N-representability conditions along a potential curve: starting from the π electrons of the molecule N=CON=O with its C–O3–N4 angle at 105°

We compare three geometries.
A. The molecule CH₂N₂O₂ (SMILES N=CON=O, with its heavy atoms numbered from the left), with its C–O3–N4 angle set to 105°. Bond lengths in Å: N1–C 1.24; N4–O5 1.19.
B. The molecule CH₂N₂O₂, with its C–O3–N4 angle set to 145°. Bond lengths in Å: N1–C 1.24; N4–O5 1.19.
C. The molecule CH₂N₂O₂, with its C–O3–N4 angle set to 180°. Bond lengths in Å: N1–C 1.24; N4–O5 1.19.

We keep 6 electrons in 5 localized RHF/6-31G* orbitals, and freeze the other 32. Filled in the mean field: 1 = π(N4–O5), 2 = p(O3), 3 = π(N1–C). Empty: 4 = π*(N4–O5), 5 = π*(N1–C).

H = Σ h_pq E_pq + ½ Σ (pq|rs)(E_pq E_rs − δ_qr E_ps), where E_pq = a_p†a_q + b_p†b_q, and a and b annihilate up and down electrons. Our bounds are for this finite model, defined by these rounded integrals, with h_pq = h_qp, (pq|rs) = (qp|rs) = (rs|pq) and all others zero. Repulsion integrals under 12 were replaced by their mean field. All energies are in millihartree. H leaves out the nuclear repulsion and the frozen electrons' energy, which change with the geometry, so only the gaps can be compared between geometries. Each integral is given at A/B/C.
h11 = −2296/−2139/−2097, h22 = −2440/−2389/−2351, h33 = −1974/−1854/−1810, h44 = −1947/−1824/−1792, h55 = −1652/−1561/−1526, h12 = −77/−77/−78, h13 = −16/7/10, h14 = −40/−47/−72, h15 = 14/15/−7, h23 = −66/−67/−67, h24 = 11/57/64, h25 = −33/−74/−82, h34 = 8/20/22, h35 = 75/66/94, h45 = 30/6/6
(11|11) = 606/602/603, (11|22) = 286/284/284, (11|33) = 231/166/145, (11|44) = 545/556/555, (11|55) = 226/173/157, (22|22) = 699/697/684, (22|33) = 265/258/256, (22|44) = 363/351/353, (22|55) = 311/312/312, (33|33) = 507/519/521, (33|44) = 228/175/160, (33|55) = 503/503/503, (44|44) = 588/592/589, (44|55) = 231/189/179, (55|55) = 534/532/531
(14|14) = 164/172/172, (24|24) = 52/47/50, (25|25) = 28/30/32, (35|35) = 147/146/146
(11|14) = −73/−64/−63, (11|15) = −14/−15/−17, (11|24) = 65/64/67, (11|25) = 0/21/26, (11|34) = −25/−21/−23, (11|35) = 0/0/−15, (22|14) = 56/56/56, (22|24) = −105/−102/−104, (22|25) = 86/90/90, (22|35) = −55/−56/−56, (22|45) = −35/−31/−33, (33|14) = 0/0/12, (33|15) = 0/0/12, (33|24) = 0/−23/−28, (33|25) = −39/−41/−43, (33|34) = 30/22/23, (33|35) = 36/46/47, (44|12) = 17/13/14, (44|13) = −17/0/0, (44|14) = 37/32/32, (44|15) = 0/−12/−13, (44|24) = 58/57/59, (44|25) = 24/33/37, (44|34) = −34/−24/−24, (44|35) = 0/−17/−20, (55|14) = 0/0/17, (55|15) = 0/0/12, (55|24) = −24/−34/−39, (55|25) = −36/−37/−38, (55|34) = 29/20/20
(12|14) = 36/37/39, (13|14) = −12/0/0, (14|34) = −12/0/0, (14|35) = −12/0/0, (23|35) = −24/−24/−25, (24|25) = −21/−18/−18, (35|45) = 19/12/12

We want one set of conditions that bounds the energy E of the lowest singlet well at all three geometries. Which are needed where? The variational 2-RDM (two-electron reduced density matrix) lower bound, or bootstrap, is a semidefinite program. Its unknowns are the one- and two-body moments (expectation values), and it minimizes ⟨H⟩ under conditions that the true state meets. The moments that it finds, the minimizer, need not be those of any state. They can be taken real, and averaged over spin rotations. We start with the sum rules ⟨N⟩ = 6, ⟨E_pq N⟩ = 6⟨E_pq⟩ and ⟨S²⟩ = 0, and with ⟨O†O⟩ ≥ 0 for every O that removes two electrons (the P condition), adds two (Q) or moves one (G). At each step we try further conditions, going on to larger ones, up to a limit, if none gains much. We shortlist them by their results, and from that list keep the cheapest that lowers the largest gap at least three quarters as much as the best.

For orbital 1, say, α1 = a1†a1, β1 = b1†b1, α1′ = 1 − α1, n1 = E11, m1 = 2 − n1, S1 is its spin, and z1, s1 and d1 project on zero, single and double occupation. Numbers are computed in floating point unless they are called proved. Proved bounds are rounded outwards. Unproved energies and gains can be off by 1 in their last digit, as we round them so that they add up. Working uses the printed numbers, an expectation value given without working uses the unrounded moments, and a 0 may be a small number rounded.

The upper bounds come from trial states. Their main configurations are given as the number of electrons in each orbital, with their weights rounded down.
At A, the lowest singlet eigenvector is at −8543.278, with 22200 92.4%, 02220 3.4%, 22002 3.2%, 12210 0.27%, 20220 0.12%, 02022 0.11%.
At B, the lowest singlet eigenvector is at −8179.579, with 22200 92.0%, 02220 4.0%, 22002 3.1%, 12210 0.23%, 02022 0.12%, 20220 0.09%.
At C, the lowest singlet eigenvector is at −8033.761, with 22200 92.0%, 02220 4.0%, 22002 3.1%, 12210 0.22%, 02022 0.12%, 20220 0.12%.

Step 1. P, Q and G leave gaps of 1.735, 1.140 and 1.187.

We look at A. We show a few of the moments, rounded, in units of 10⁻⁴. We mostly pick ones that differ a lot from the trial state's, or that a test below depends on.
moment | meaning | trial state | minimizer
m2m3 | holes in p(O3) times holes in π(N1–C) | 9 | 108
m2n5 | holes in p(O3) times electrons in π*(N1–C) | 36 | 157
n4n5 | electrons in π*(N4–O5) times electrons in π*(N1–C) | 65 | 237
E42 | an electron from p(O3) to π*(N4–O5) | −32 | 27
E42² | a pair from p(O3) to π*(N4–O5) | −700 | −899
E53² | a pair from π(N1–C) to π*(N1–C) | −3586 | −3625
E43n4 | an electron from π(N1–C) to π*(N4–O5), times electrons in π*(N4–O5) | 13 | 37
Against the trial state, the minimizer changes the terms of H that move no electrons by +3.64. Among the others, it saves most on moving a pair from p(O3) to π*(N4–O5) (−1.04), then an electron from p(O3) to π*(N4–O5) (−0.90), then an electron from p(O3) to π*(N1–C) (−0.89).
With K = n4 + n5 electrons excited, ⟨K(K − 1)⟩/⟨K⟩ would be 1 for double excitations alone. It is 1.05 in the trial state and 1.25 in the minimizer, whose excitations come in larger bunches.

To find the numbered tests, we scan thousands of simple inequalities at the minimizer, and pick a few that it breaks, favouring short ones with a large estimated gain.

Erdahl's T2 condition is ⟨O†O + OO†⟩ ≥ 0 for any sum O of products of a creator followed by two annihilators. The three-body terms cancel.
(1) This tests the amplitude for moving an electron from π(N1–C) to π*(N4–O5) with the T2 operators u = b4†a3a5, v = b4†a4a5 and w = b4†a2a5, writing (u,v) for ⟨u†v + vu†⟩.
(u,u) = ⟨α3β4′α5 + α3′β4α5′⟩ = ⟨½ n5 + ¼ m3n4 − ¼ m3n5 − ¼ n4n5 + ⅓ S3·S4 + ⅓ S3·S5 + ⅓ S4·S5⟩ = ½(727) + ¼(202) − ¼(1399) − ¼(237) + ⅓(−9) + ⅓(−3) + ⅓(−7) ≈ −1.3, which is already impossible
(v,v) = ⟨α4β4′α5 + α4′β4α5′⟩ = ⟨½ n4 − d4 + ⅔ S4·S5⟩ = ½(865) − 402 + ⅔(−7) ≈ 25.8
(w,w) = ⟨α2β4′α5 + α2′β4α5′⟩ = ⟨½ n5 + ¼ m2n4 − ¼ m2n5 − ¼ n4n5 + ⅓ S2·S4 + ⅓ S2·S5 + ⅓ S4·S5⟩ = ½(727) + ¼(162) − ¼(157) − ¼(237) + ⅓(−9) + ⅓(−3) + ⅓(−7) ≈ 299
(u,v) = ⟨−a4†a3β4 + a4†a3α5⟩ = ⟨−½ E43n4 + ⅙ E43n5 − ⅙ E53E45⟩ = −½(37) + ⅙(−10) − ⅙(−18) ≈ −17.2
(u,w) = ⟨−a3†a2β4 + a3†a2α5⟩ = ⟨−⅓ E32n4 + ⅙ E32n5 − ⅙ E42E34 − ⅙ E52E35⟩ = −⅓(14) + ⅙(114) − ⅙(−11) − ⅙(−56) = 25.5
(v,w) = ⟨−a4†a2β4 + a4†a2α5⟩ = ⟨−½ E42n4 + ⅙ E42n5 − ⅙ E52E45⟩ = −½(−3) + ⅙(156) − ⅙(−71) ≈ 39
For O = 7u + 4v − w, (O,O) = 49(−1.3) + 16(25.8) + 299 + 56(−17.2) − 14(25.5) − 8(39) ≈ −984, which is impossible. The trial state gives 195.

T1 is like T2, but for products of three annihilators.
(2) This tests the amplitude for moving a pair from π(N1–C) to π*(N1–C) with the T1 operators u = a2a5b5 and v = a2a3b3.
(u,u) = ⟨α2α5β5 + α2′α5′β5′⟩ = ⟨½ m2 + d5 − ½ m2n5⟩ = ½(92) + 355 − ½(157) = 322.5
(v,v) = ⟨α2α3β3 + α2′α3′β3′⟩ = ⟨1 − ½ m2 − m3 + z3 + ½ m2m3⟩ = 10000 − ½(92) − 714 + 344 + ½(108) = 9638
(u,v) = ⟨a5†b5†b3a3⟩ = ⟨½ E53²⟩ = ½(−3625) = −1812.5
For O = 11u + 2v, (O,O) = 121(322.5) + 4(9638) + 44(−1812.5) = −2175.5, which is impossible. The trial state gives 1921.

We look at B.
moment | meaning | trial state | minimizer
m3n4 | holes in π(N1–C) times electrons in π*(N4–O5) | 60 | 184
m3n5 | holes in π(N1–C) times electrons in π*(N1–C) | 1334 | 1355
n4n5 | electrons in π*(N4–O5) times electrons in π*(N1–C) | 65 | 233
E42² | a pair from p(O3) to π*(N4–O5) | −616 | −796
E52² | a pair from p(O3) to π*(N1–C) | −364 | −583
Against the trial state, the minimizer changes the terms of H that move no electrons by +2.29. Among the others, it saves most on moving a pair from p(O3) to π*(N4–O5) (−0.85), then a pair from p(O3) to π*(N1–C) (−0.66), then an electron from p(O3) to π*(N1–C) (−0.47).
⟨K(K − 1)⟩/⟨K⟩ is 1.25, against 1.06 in the trial state.

(3) An odd number of electrons in π(N1–C), π*(N4–O5) and π*(N1–C) leaves a net spin. With Y = m3 + n4 − n5 − 1 and T = S3 + S4 + S5, Y + 2Tz is odd, so its square is at least 1, and averaging over rotations gives 3Y² + 4T² ≥ 3.
⟨Y²⟩ = ⟨1 − m3 − n4 + 3 n5 + 2 z3 + 2 d4 + 2 d5 + 2 m3n4 − 2 m3n5 − 2 n4n5⟩ = 10000 − 682 − 926 + 3(707) + 2(334) + 2(443) + 2(344) + 2(184) − 2(1355) − 2(233) = 9947
⟨T²⟩ = ⟨¾ s3 + ¾ s4 + ¾ s5 + 2 S3·S4 + 2 S3·S5 + 2 S4·S5⟩ = ¾(13) + ¾(39) + ¾(19) + 2(−4) + 2(−5) + 2(−6) = 23.25
⟨3Y² + 4T² − 3⟩ = 3(9947) + 4(23.25) − 30000 = −66, which is impossible. The trial state gives 140. Mixing in 66/206 ≈ 32% of the trial state would repair it, so alone it can close at most that much of the gap.

We look at C.
moment | meaning | trial state | minimizer
m3n4 | holes in π(N1–C) times electrons in π*(N4–O5) | 61 | 265
n4n5 | electrons in π*(N4–O5) times electrons in π*(N1–C) | 66 | 323
E42² | a pair from p(O3) to π*(N4–O5) | −694 | −887
E52² | a pair from p(O3) to π*(N1–C) | −391 | −615
E43n5 | an electron from π(N1–C) to π*(N4–O5), times electrons in π*(N1–C) | −2 | −20
Against the trial state, the minimizer changes the terms of H that move no electrons by +2.49. Among the others, it saves most on moving a pair from p(O3) to π*(N4–O5) (−0.96), then a pair from p(O3) to π*(N1–C) (−0.72), then an electron from p(O3) to π*(N4–O5) (−0.55).
⟨K(K − 1)⟩/⟨K⟩ is 1.36, against 1.06 in the trial state.

(4) This tests the amplitude for moving an electron from π(N1–C) to π*(N4–O5) with the T2 operators u = b4†a3a5, v = b3†a3a5 and w = b3†a3a4.
(u,u) = ⟨α3β4′α5 + α3′β4α5′⟩ = ⟨½ n5 + ¼ m3n4 − ¼ m3n5 − ¼ n4n5 + ⅓ S3·S4 + ⅓ S3·S5 + ⅓ S4·S5⟩ = ½(710) + ¼(265) − ¼(1354) − ¼(323) + ⅓(−5) + ⅓(−4) + ⅓(−7) ≈ −3.3, which is already impossible
(v,v) = ⟨α3β3′α5 + α3′β3α5′⟩ = ⟨½ m3 − z3 + ⅔ S3·S5⟩ = ½(682) − 334 + ⅔(−4) ≈ 4.3
(w,w) = ⟨α3β3′α4 + α3′β3α4′⟩ = ⟨½ m3 − z3 + ⅔ S3·S4⟩ = ½(682) − 334 + ⅔(−5) ≈ 3.7
(u,v) = ⟨b4†b3α3′ − b4†b3α5⟩ = ⟨½ E43m3 − ⅓ E43n5 − ⅙ E53E45⟩ = ½(5) − ⅓(−20) − ⅙(−23) = 13
(u,w) = ⟨−a4†b4†b3a5⟩ = ⟨−½ E43E45⟩ = −½(−1) = 0.5
(v,w) = ⟨−a5†a4α3′ + a5†a4β3′⟩ = ⟨⅙ E54m3 − ⅓ E53E34⟩ = ⅙(63) − ⅓(38) ≈ −2.2
For O = 4u − 3v − w, (O,O) = 16(−3.3) + 9(4.3) + 3.7 − 24(13) − 8(0.5) + 6(−2.2) ≈ −340, which is impossible. The trial state gives 135.

T2′ extends T2 by letting each of its two squares add its own single annihilators, on any of the same orbitals, to O. Braces limit O to some orbitals. Three sets in braces give the orbitals for each of O's three factors. Doublet or quartet limits O to that spin. We can ask that a few orbitals have a positive reduced density matrix, with only the electron numbers and spins that the other orbitals can complete. Its higher moments are new unknowns, shared with any other condition on those orbitals.
A condition's cost is its number of Lagrange multipliers: one for an equation or inequality, and r(r + 1)/2 for each spin block with r rows, which makes 1000 for P, Q and G. Its gain is the rise in the bound when we add it and solve again.
To search for good orbitals for a type of condition, we estimate the gains of many choices at one geometry, solve with up to three of the most promising, and list the best at that geometry. Other candidates may just take the orbitals of a numbered test. In all we solve with 19 conditions, and list 12.
condition | cost | gain at A | gain at B | gain at C | largest gap
(3) alone | 1 | 0.002 | 0.020 | 0.023 | 1.733
(1) with any coefficients | 6 | 0.237 | 0.106 | 0.102 | 1.498
(4) with any coefficients | 6 | 0.044 | 0.087 | 0.116 | 1.691
T1 on {2}{3,5}{3,5} | 11 | 0.131 | 0.058 | 0.069 | 1.604
T1 on {2,3}{3,5}{3,5} | 22 | 0.195 | 0.125 | 0.146 | 1.540
T2 on {4}†{5}{2,3,4} | 27 | 0.242 | 0.106 | 0.108 | 1.493
quartet T2 on {4,5}†{2,4,5}{3,4,5} | 78 | 0.325 | 0.155 | 0.187 | 1.410
quartet T2 on {2,3,4,5}†{2,5}{3,5} | 78 | 0.282 | 0.279 | 0.308 | 1.453
T2′ on {3,4} | 81 | 0.001 | 0.000 | 0.000 | 1.734
T2′ on {1,2} | 81 | 0.000 | 0.000 | 0.000 | 1.735
density matrix of {2,3,5} | 91 | 0.425 | 0.285 | 0.341 | 1.310
density matrix of {3,4,5} | 91 | 0.210 | 0.171 | 0.199 | 1.525
We keep quartet T2 on {4,5}†{2,4,5}{3,4,5}, and the gaps become 1.410, 0.985 and 1.000.

Step 2. The largest gap is at A.
moment | meaning | trial state | minimizer
z2 | p(O3) empty | 21 | 31
m2n5 | holes in p(O3) times electrons in π*(N1–C) | 36 | 131
m3n5 | holes in π(N1–C) times electrons in π*(N1–C) | 1353 | 1393
n4n5 | electrons in π*(N4–O5) times electrons in π*(N1–C) | 65 | 198
E52 | an electron from p(O3) to π*(N1–C) | −18 | −65

(5) This tests the amplitude for moving an electron from p(O3) to π*(N1–C) with the T1 operators u = b2a3a5, v = a3a5b5 and w = a3b3a5.
(u,u) = ⟨β2α3α5 + β2′α3′α5′⟩ = ⟨½ n5 + ¼ m2m3 − ¼ m2n5 − ¼ m3n5 − ⅓ S2·S3 − ⅓ S2·S5 + ⅓ S3·S5⟩ = ½(725) + ¼(88) − ¼(131) − ¼(1393) − ⅓(−1) − ⅓(−5) + ⅓(−4) ≈ 4.2
(v,v) = ⟨α3α5β5 + α3′α5′β5′⟩ = ⟨½ m3 + d5 − ½ m3n5⟩ = ½(712) + 352 − ½(1393) = 11.5
(w,w) = ⟨α3β3α5 + α3′β3′α5′⟩ = ⟨½ n5 + z3 − ½ m3n5⟩ = ½(725) + 342 − ½(1393) = 8
(u,v) = ⟨−b5†b2α3′ + b5†b2α5⟩ = ⟨½ E52n5 − ⅓ E52m3 + ⅙ E53E32⟩ = ½(8) − ⅓(−17) + ⅙(11) = 11.5
(u,w) = ⟨b3†b2α3′ − b3†b2α5⟩ = ⟨½ m3E32 − ⅓ E32n5 − ⅙ E52E35⟩ = ½(50) − ⅓(116) − ⅙(−55) = −4.5
(v,w) = ⟨b5†b3α3′ − b5†b3α5⟩ = ⟨−½ E53n5 + ½ E53m3⟩ = −½(39) + ½(43) = 2
For O = 3u − 2v + w, (O,O) = 9(4.2) + 4(11.5) + 8 − 12(11.5) + 6(−4.5) − 4(2) ≈ −81, which is impossible. The trial state gives 47.

(6) This tests the amplitude for moving an electron from p(O3) to π*(N1–C) with the T2 operators u = b2†a2a4, v = b2†a2a3 and w = b5†a2a4.
(u,u) = ⟨α2β2′α4 + α2′β2α4′⟩ = ⟨½ m2 − z2 + ⅔ S2·S4⟩ = ½(79) − 31 + ⅔(−7) ≈ 3.8
(v,v) = ⟨α2β2′α3 + α2′β2α3′⟩ = ⟨½ m2 − z2 + ⅔ S2·S3⟩ = ½(79) − 31 + ⅔(−1) ≈ 7.8
(w,w) = ⟨α2α4β5′ + α2′α4′β5⟩ = ⟨½ n4 − ¼ m2n4 + ¼ m2n5 − ¼ n4n5 + ⅓ S2·S4 + ⅓ S2·S5 + ⅓ S4·S5⟩ = ½(850) − ¼(134) + ¼(131) − ¼(198) + ⅓(−7) + ⅓(−5) + ⅓(0) ≈ 371
(u,v) = ⟨−a4†a3α2′ + a4†a3β2′⟩ = ⟨⅙ E43m2 − ⅓ E42E23⟩ = ⅙(0) − ⅓(15) = −5
(u,w) = ⟨b5†b2α2′ − b5†b2α4⟩ = ⟨½ E52m2 − ⅓ E52n4 − ⅙ E42E54⟩ = ½(3) − ⅓(−165) − ⅙(70) ≈ 45
(v,w) = ⟨−a3†b5†b2a4⟩ = ⟨−⅙ E32E54 − ⅓ E52E34⟩ = −⅙(8) − ⅓(1) ≈ −1.7
For O = 8u + 3v − w, (O,O) = 64(3.8) + 9(7.8) + 371 + 48(−5) − 16(45) − 6(−1.7) ≈ −265, which is impossible. The trial state gives 412. So alone it can close at most 265/677 ≈ 39% of the gap.

We solve with 23 conditions, and list 11.
condition | cost | gain at A | gain at B | gain at C | largest gap
(6) alone | 1 | 0.042 | 0.000 | 0.000 | 1.368
quartet T2 on {3,5}†{2,5}{3,5} | 21 | 0.034 | 0.027 | 0.043 | 1.376
T1 on {3}{2,5}{2,3,5} | 22 | 0.158 | 0.169 | 0.179 | 1.252
T2 on {2}†{2}{3,4,5} | 27 | 0.009 | 0.000 | 0.000 | 1.401
T1 on {2,3,5} | 37 | 0.217 | 0.179 | 0.194 | 1.193
(5) for every choice of orbitals | 60 | 0.064 | 0.033 | 0.031 | 1.346
quartet T2 on {2,3,4,5}†{2,5}{3,5} | 78 | 0.126 | 0.126 | 0.131 | 1.284
T2′ on {1,2} | 81 | 0.000 | 0.000 | 0.000 | 1.410
T1 on {2,5}{3,5}{2,3,4} | 130 | 0.344 | 0.298 | 0.314 | 1.066
T2 on {2,3,5}†{2}{3,4,5} | 216 | 0.150 | 0.039 | 0.060 | 1.260
T1 on {2,3,4,5} | 220 | 0.359 | 0.310 | 0.325 | 1.051
We keep T1 on {2,5}{3,5}{2,3,4}, and the gaps become 1.066, 0.687 and 0.686.

Step 3. The largest gap is at A.
moment | meaning | trial state | minimizer
m2n4 | holes in p(O3) times electrons in π*(N4–O5) | 73 | 113
m2n5 | holes in p(O3) times electrons in π*(N1–C) | 36 | 77
n4n5 | electrons in π*(N4–O5) times electrons in π*(N1–C) | 65 | 132
E52 | an electron from p(O3) to π*(N1–C) | −18 | −44
E41² | a pair from π(N4–O5) to π*(N4–O5) | −3714 | −3747

We solve with 29 conditions, and list 12.
condition | cost | gain at A | gain at B | gain at C | largest gap
quartet T2 on {1,3,4}†{3,5}{4,5} | 45 | 0.043 | 0.003 | 0.016 | 1.023
T2′ on {1,2} | 81 | 0.000 | 0.000 | 0.000 | 1.066
T1 on {1,4}{1,4}{2,3,4,5} | 111 | 0.000 | 0.096 | 0.126 | 1.066
T1 on {1,2,4}{1,2,4}{2,3,4} | 163 | 0.171 | 0.158 | 0.161 | 0.895
quartet T2 on {1,4}†{1,3,4,5}{2,3,4,5} | 210 | 0.136 | 0.095 | 0.123 | 0.930
T2 on {1,2,5}†{4}{2,3,5} | 216 | 0.032 | 0.009 | 0.009 | 1.034
T1 on {1,2,3,4} | 220 | 0.177 | 0.158 | 0.163 | 0.889
density matrices of {1,2,4}, {1,2,5} and {2,4,5} | 273 | 0.287 | 0.271 | 0.305 | 0.779
quartet T2 on {1,2,3,4,5}†{2,4,5}{3,4,5} | 465 | 0.288 | 0.231 | 0.259 | 0.778
T2′ on {1,2,5} | 606 | 0.023 | 0.012 | 0.016 | 1.043
all of T1 | 875 | 0.482 | 0.336 | 0.420 | 0.584
T2 on {1,2,3,4,5}†{1,2,4}{1,2,4} | 1155 | 0.088 | 0.156 | 0.216 | 0.978
We keep all of T1, and the gaps become 0.584, 0.351 and 0.266.

Step 4. The largest gap is at A.
moment | meaning | trial state | minimizer
m2m3 | holes in p(O3) times holes in π(N1–C) | 9 | 31
m3n4 | holes in π(N1–C) times electrons in π*(N4–O5) | 76 | 108
n4n5 | electrons in π*(N4–O5) times electrons in π*(N1–C) | 65 | 102
E42 | an electron from p(O3) to π*(N4–O5) | −32 | −23
E53² | a pair from π(N1–C) to π*(N1–C) | −3586 | −3614

We solve with 10 conditions, and list 4.
condition | cost | gain at A | gain at B | gain at C | largest gap
quartet T2 on {1,2,3,5}†{2,4,5}{3,4,5} | 300 | 0.091 | 0.054 | 0.053 | 0.493
T2 on {2,3,5}†{4,5}{1,2,3,5} | 1266 | 0.064 | 0.043 | 0.031 | 0.520
T2 on {2,3,5}†{2,3,4,5}{2,3,4,5} | 1347 | 0.096 | 0.030 | 0.025 | 0.488
T2′ on {1,2,3,4,5}†{4,5}{3,4,5} | 1395 | 0.196 | 0.068 | 0.075 | 0.388
We keep T2′ on {1,2,3,4,5}†{4,5}{3,4,5}, and the gaps become 0.388, 0.283 and 0.191.

Step 5. The largest gap is at A.
moment | meaning | trial state | minimizer
m2m3 | holes in p(O3) times holes in π(N1–C) | 9 | 24
m2n5 | holes in p(O3) times electrons in π*(N1–C) | 36 | 53
n4n5 | electrons in π*(N4–O5) times electrons in π*(N1–C) | 65 | 81
E52 | an electron from p(O3) to π*(N1–C) | −18 | −25
E41² | a pair from π(N4–O5) to π*(N4–O5) | −3714 | −3728

We solve with 6 conditions, and list 4.
condition | cost | gain at A | gain at B | gain at C | largest gap
density matrices of {1,2,3}, {1,2,4}, {1,2,5} and {1,3,4} | 364 | 0.020 | 0.020 | 0.015 | 0.368
T2 on {3,4,5}†{1,3,4}{1,3,4} | 423 | 0.002 | 0.000 | 0.000 | 0.386
quartet T2 | 1275 | 0.145 | 0.083 | 0.072 | 0.243
T2′ on {2,3,4,5} | 2928 | 0.100 | 0.090 | 0.069 | 0.288
We keep quartet T2, and the gaps become 0.243, 0.200 and 0.119.

Step 6. The largest gap is at A. The unit is now 10⁻⁵.
moment | meaning | trial state | minimizer
n4 | electrons in π*(N4–O5) | 8132 | 8238
m1m3 | holes in π(N4–O5) times holes in π(N1–C) | 599 | 501
S3·S4 | spin correlation of π(N1–C) and π*(N4–O5) | −19 | −35
E42 | an electron from p(O3) to π*(N4–O5) | −323 | −288
E52 | an electron from p(O3) to π*(N1–C) | −177 | −223

We solve with 6 conditions, and list 3.
condition | cost | gain at A | gain at B | gain at C | largest gap
T2′ on {2,3,4,5}†{3,4,5}{2,3,4,5} | 2646 | 0.041 | 0.032 | 0.022 | 0.202
T2′ on {2,3,4,5} | 2928 | 0.058 | 0.041 | 0.030 | 0.185
all of T2 | 9150 | 0.232 | 0.196 | 0.116 | 0.011
We keep all of T2, and the gaps become 0.011, 0.004 and 0.003.

The non-parallelity error, the largest gap less the smallest, has gone from 0.595 to 0.008. For comparison, P, Q and G would leave 0.584, 0.351 and 0.266 with all of T1 at a cost of 875, or 0.012, 0.007 and 0.007 with all of T2′ at a cost of 10455.

For the conditions that we kept, the Lagrange multipliers write H as a constant plus terms with nonnegative expectation values (a sum-of-squares certificate, too long to print). Rounding them and the trial states, checking in exact arithmetic and rounding the result outwards proves −8543.289 ≤ E(A) ≤ −8543.277, −8179.583 ≤ E(B) ≤ −8179.578 and −8033.765 ≤ E(C) ≤ −8033.760.
Evaluating the certificate in the trial state shows where the remaining gap at A is, rounded so as to add up: 0.001 in Q, 0.001 in all of T1 and 0.009 in all of T2. The other conditions have under 0.001 each.